The Neumann gap of a polyomino of 15 squares

· · · · A · ·
· · · · B · ·
· · · C D E F
· · G H I J ·
· K L · M · ·
N O · · · · ·

With ∂ψ/∂n = 0 on the boundary of these 15 unit squares, the continuum −∇² has λ₁ = 0. Bound λ₂. Refine the bounds with high-order elements.

Bounds are rounded outwards (lower ones down, upper ones up). Widths come from the printed bounds.

Let m be the mean of ψ on a square. Over adjacent pairs, Σ(m − m′)² ≤ ∫|∇ψ|², and the variance within the squares is at most ∫|∇ψ|²/π². Adding the variances between and within them gives 1/λ₂ ≤ 1/a + 1/π², where a is the gap of the squares' graph Laplacian.

Dropping DI and EJ leaves a tree. Join every pair of squares by its path. By Cauchy–Schwarz, 15/a is at most the largest total length of the paths through one link.

link | smaller side | sizes | each side's summed distances to it | total length
CH | ABCDEF | 6, 9 | 11, 20 | 6×9 + 9×11 + 6×20 = 273
GH | GKLNO | 5, 10 | 10, 22 | 5×10 + 10×10 + 5×22 = 260
CD | ABDEF | 5, 10 | 6, 29 | 5×10 + 10×6 + 5×29 = 255
GL | KLNO | 4, 11 | 6, 32 | 4×11 + 11×6 + 4×32 = 238
KL | KNO | 3, 12 | 3, 43 | 3×12 + 12×3 + 3×43 = 201
HI | IJM | 3, 12 | 2, 32 | 3×12 + 12×2 + 3×32 = 156
KO | NO | 2, 13 | 1, 55 | 2×13 + 13×1 + 2×55 = 149
BD | AB | 2, 13 | 1, 42 | 2×13 + 13×1 + 2×42 = 123
DE | EF | 2, 13 | 1, 42 | 2×13 + 13×1 + 2×42 = 123
NO | N | 1, 14 | 0, 68 | 14 + 68 = 82
AB | A | 1, 14 | 0, 55 | 14 + 55 = 69
EF | F | 1, 14 | 0, 55 | 14 + 55 = 69
IJ | J | 1, 14 | 0, 45 | 14 + 45 = 59
IM | M | 1, 14 | 0, 45 | 14 + 45 = 59

So a ≥ 5/91 and λ₂ ≥ 0.0546. The full Laplacian has the diagonal (1, 2, 2, 4, 3, 1, 2, 3, 4, 2, 2, 2, 1, 1, 2). With 0.0927 taken off it, the pivots are 0.907, 0.805, 1.91, 2.14, 2.44, 0.498, 1.91, 1.69, 2.23, 0.138, 1.91, −0.189, 14.4, 0.907, 0.00021. Only L's is negative, so a > 0.0927 and λ₂ ≥ 0.0918. From above, try a bilinear ψ with these corner values:

  ·   ·   ·   · −10 −10   ·   ·
  ·   ·   ·   ·  −9  −9   ·   ·
  ·   ·   ·  −4  −6  −8  −9 −10
  ·   ·   5   0  −4  −7  −9 −10
  ·  14  10   5  −4  −6  −8   ·
 19  17  14  10  −6  −5   ·   ·
 19  18  17   ·   ·   ·   ·   ·

Summed from A to O, ∫|∇ψ|² = (6 + 34 + 112 + 52 + 16 + 6 + 300 + 316 + 40 + 30 + 148 + 244 + 12 + 16 + 52)/6 = 692/3, ∫ψ² = (3252 + 2320 + 496 + 1432 + 2458 + 3252 + 1050 + 172 + 1012 + 2040 + 6880 + 3544 + 996 + 11998 + 9826)/36 = 12682/9 and ∫ψ = −1/2. Without its mean, ψ gives λ₂ ≤ 0.164. On triangles of diameter h, Crouzeix–Raviart elements with Liu's correction, and conforming linear ones, give these lower and upper bounds:

h | edges | lower | upper | width/upper | time
1 | 104 | 0.114 | 0.165 | 31% | 10 ms
1/2 | 388 | 0.125 | 0.145 | 14% | 20 ms
1/4 | 1496 | 0.1301 | 0.1379 | 5.7% | 40 ms
1/8 | 5872 | 0.1322 | 0.1354 | 2.4% | 0.2 s (also bounding λ₃ to λ₆)

The finest mesh also proves λ₃ ≥ ρ = 0.457. For a normalized trial state u of energy Λ < ρ and a field σ with div σ = −Λu and σ·n = 0 on the walls, let η² = ∫|σ − ∇u|². Lehmann–Goerisch gives 1/λ₂ ≤ 1/Λ + ρη²/(Λ²(ρ − Λ)).

degree | triangles | η² | lower | upper Λ | width/upper | time
2 | 60 | 0.00604 | 0.1297 | 0.1379 | 5.9% | 20 ms
3 | 300, graded | 7.6×10⁻⁵ | 0.13367 | 0.13378 | 0.082% | 50 ms
4 | 540, graded | 2.1×10⁻⁶ | 0.1337206 | 0.1337236 | 0.0022% | 0.1 s